Bounds on the spin states of a tetrahedron of two-orbital ions with five electrons

The cluster has eight orbitals and five electrons, with model parameters in eV:
- ions A, B, C and D: orbitals a and b at ε = 0, with a raised by 0.3; U = 1.5, J = 0.3
Each atom has Σ εᵢnᵢ + U Σ nᵢ↑nᵢ↓, plus Kanamori's (U − 5J/2)nᵢnⱼ − 2J Sᵢ·Sⱼ + J(c†ᵢ↑c†ᵢ↓cⱼ↓cⱼ↑ + h.c.) for each pair of its orbitals. The hopping −t Σσ (c†ᵢσ cⱼσ + h.c.) has t = 0.4 for A(a)–B(a), B(a)–C(a), C(a)–D(a), A(a)–D(a), A(a)–C(a) and B(a)–D(a); t = 0.2 for A(b)–B(b), B(b)–C(b), C(b)–D(b), A(b)–D(b), A(b)–C(b) and B(b)–D(b).

E(S) is this finite model's lowest energy with total spin S, measured from 0.9 eV, the rounded minimum without hopping. Which spin is lowest, and how much of the Hilbert space does a proof need?

Bounds are rounded outwards (lower ones down, upper ones up, after a tiny safety margin that can shift even round values). Unless stated otherwise, differences and percentages come from the printed numbers.

Write n(s) for an atom with n electrons and spin s. The atomic multiplets used below are
- A, B, C and D: 0(0) at 0; 1(1/2) at 0 and 0.3; 2(1) at 0.9; 2(0) at 1.376, 1.5 and 2.224; 3(1/2) at 3.3 and 3.6

Sort the states of spin S into classes by the multiplet on each atom, merging classes that differ by a symmetry of the bond pattern. If a state's parts have lengths xₖ, then ⟨H⟩ ≥ Σ fₖxₖ² − 2Σ τₖₗxₖxₗ, where fₖ is class k's atomic energy and τₖₗ, for l < k, is the norm of the hopping between two classes. So this comparison matrix's lowest eigenvalue bounds E(S) from below. H also conserves the parity of the electron count in each of {A(a), B(a), C(a), D(a)} and {A(b), B(b), C(b), D(b)}, so each parity sector can have its own matrix, and E(S) is at least the least of their bounds. Numerically a lowest state lies in (even, odd) for S = 1/2 and 3/2 and (odd, even) for S = 5/2. There the matrix has 26 classes for S = 1/2, 16 classes for S = 3/2 and three classes for S = 5/2, of which the table lists the main ones. Hopping within a class lowers f by the amount shown.

class | A B C D | f | τ to earlier rows, S = 1/2 | τ to earlier rows, S = 3/2 | τ to earlier rows, S = 5/2 | x² at the bound, S = 1/2 | true weight
1 | 2(1) 1(1/2) 1(1/2) 1(1/2) | 0 | no such state | no such state | 1.20 within | – | –
2 | 2(1) 1(1/2) 1(1/2) 1(1/2) | 0.3 | 0.682 within | 0.857 within | no such state | 0.264 | 0.420
3 | 2(0) 1(1/2) 1(1/2) 1(1/2) | 0.9 | 0.714 to 2, 0.500 within | 0.616 to 2, 0.500 within | no such state | 0.095 | 0.075
4 | 2(1) 1(1/2) 1(1/2) 1(1/2) | 0.9 | 0.400 within | 0.500 within | no such state | 0.025 | <10⁻⁵
5 | 2(1) 2(1) 1(1/2) 0(0) | 0.9 | 1.01 to 2, 0.740 within | 0.949 to 2, 0.705 within | no such state | 0.104 | 0.207
6 | 2(0) 1(1/2) 1(1/2) 1(1/2) | 1.076 | 0.433 to 2, 0.226 to 3, 0.306 to 4, 0.288 within | 0.370 to 2, 0.261 to 3, 0.242 to 4, 0.288 within | no such state | 0.065 | 0.032
7 | 2(0) 1(1/2) 1(1/2) 1(1/2) | 1.324 | 0.784 to 2, 0.453 to 3, 0.0586 within | 0.784 to 2, 0.453 to 3, 0.0879 within | no such state | 0.028 | 0.047
8 | 2(1) 2(0) 1(1/2) 0(0) | 1.5 | 0.676 to 2, 0.735 to 3, 0.400 to 5, 0.512 within | 0.676 to 2, 0.748 to 3, 0.447 to 5, 0.702 within | no such state | 0.076 | 0.042
9 | 2(1) 2(0) 1(1/2) 0(0) | 1.676 | 0.370 to 2, 0.375 to 4, 0.261 to 5, 0.735 to 6, 0.131 to 8, 0.525 within | 0.370 to 2, 0.375 to 4, 0.292 to 5, 0.748 to 6, 0.131 to 8, 0.567 within | no such state | 0.053 | 0.030
10 | 2(0) 1(1/2) 1(1/2) 1(1/2) | 1.924 | 0.179 to 2, 0.0937 to 3, 0.739 to 4, 0.316 to 6, 0.712 within | 0.153 to 2, 0.108 to 3, 0.584 to 4, 0.316 to 6, 0.712 within | no such state | 0.030 | 0.003
11 | 2(0) 2(0) 1(1/2) 0(0) | 2.276 | 0.370 to 3, 0.676 to 6, 0.226 to 8, 0.173 to 9, 0.494 within | no such state | no such state | 0.024 | 0.005
12 | 2(1) 2(0) 1(1/2) 0(0) | 2.524 | 0.153 to 2, 0.905 to 4, 0.108 to 5, 0.0541 to 8, 0.141 to 9, 0.735 to 10, 0.718 within | 0.153 to 2, 0.905 to 4, 0.121 to 5, 0.0541 to 8, 0.141 to 9, 0.748 to 10, 0.795 within | no such state | 0.021 | 0.003
13 | 3(1/2) 1(1/2) 1(1/2) 0(0) | 3.3 + 0.3 − 0.9 = 2.7 | 0.346 to 2, 0.200 to 3, 0.346 to 5, 0.523 to 6, 0.283 to 8, 0.554 to 9, 0.216 to 10, 0.554 to 11, 0.230 to 12, 0.600 within | 0.283 to 2, 0.200 to 3, 0.283 to 5, 0.523 to 6, 0.283 to 8, 0.554 to 9, 0.216 to 10, 0.230 to 12, 0.600 within | no such state | 0.056 | 0.025
14 | 3(1/2) 1(1/2) 1(1/2) 0(0) | 3.6 − 0.9 = 2.7 | 0.490 to 2, 0.283 to 3, 0.900 to 5, 0.320 to 7, 0.632 to 8, 0.400 within | 0.490 to 2, 0.283 to 3, 0.800 to 5, 0.320 to 7, 0.800 to 8, 0.200 within | no such state | 0.041 | 0.058
the rest | … | … | … | … | … | 0.118 | 0.053

With their entries unrounded, the whole matrices' lowest eigenvalues are at least −2.975, −2.575 and −1.201. Next, keep all states below a cut in f. Alone they give an upper bound. Keeping their coupling to the rest, whose own block is replaced by floors from its comparison matrix, gives a lower bound. For S = 1/2 the cuts keep 184, 720 and 996 of 1008 states. The last row is a verified diagonalization, and the others took 4.0 s in all.

method | E(1/2) | E(3/2) | E(5/2)
classes by charge alone | ≥ −2.743 | ≥ −2.496 | ≥ −1.732
classes by multiplet | ≥ −2.975 | ≥ −2.575 | ≥ −1.301
classes by multiplet and parity | ≥ −2.975 | ≥ −2.575 | ≥ −1.301
cut at 1 eV | [−2.975, −1.224] | [−2.310, −1.179] | [−1.201, −1.199]
cut at 3 eV | [−2.119, −2.009] | [−1.640, −1.639] | [−1.201, −1.199]
cut at 6 eV | [−2.066, −2.065] | [−1.640, −1.639] | [−1.201, −1.199]
all states | [−2.0658, −2.0657] | [−1.6394, −1.6393] | [−1.2001, −1.1999]

For S = 1/2 the multiplet bound in the sector shown misses the last row's upper end by 0.9093 eV, or 44% of |E(1/2)|, which measures the gain from hopping. Making the true state's couplings between classes all negative accounts for 3% of the unrounded slack; that part is interference around loops of classes. Finer classes needn't help: for S = 1/2 and 3/2, splitting the charge classes by multiplet lowers the bound. The ground state is a doublet, and the quartet is 426.3 to 426.5 meV higher. Given its upper bound, the rows down to the cut at 3 eV already exclude the other spins shown.

With every hopping scaled, the bound by multiplet and parity and a numerical eigenvector give these brackets.

factor | E(1/2) | E(3/2) | E(5/2) | width/|E(1/2)|
0.25 | [−0.292, −0.256] | [−0.327, −0.283] | [−0.30001, −0.29999] | 14%
0.5 | [−0.958, −0.642] | [−0.882, −0.612] | [−0.60001, −0.59999] | 49%
1.5 | [−5.262, −3.618] | [−4.382, −2.870] | [−2.188, −1.799] | 45%
2 | [−7.607, −5.227] | [−6.318, −4.132] | [−3.081, −2.399] | 46%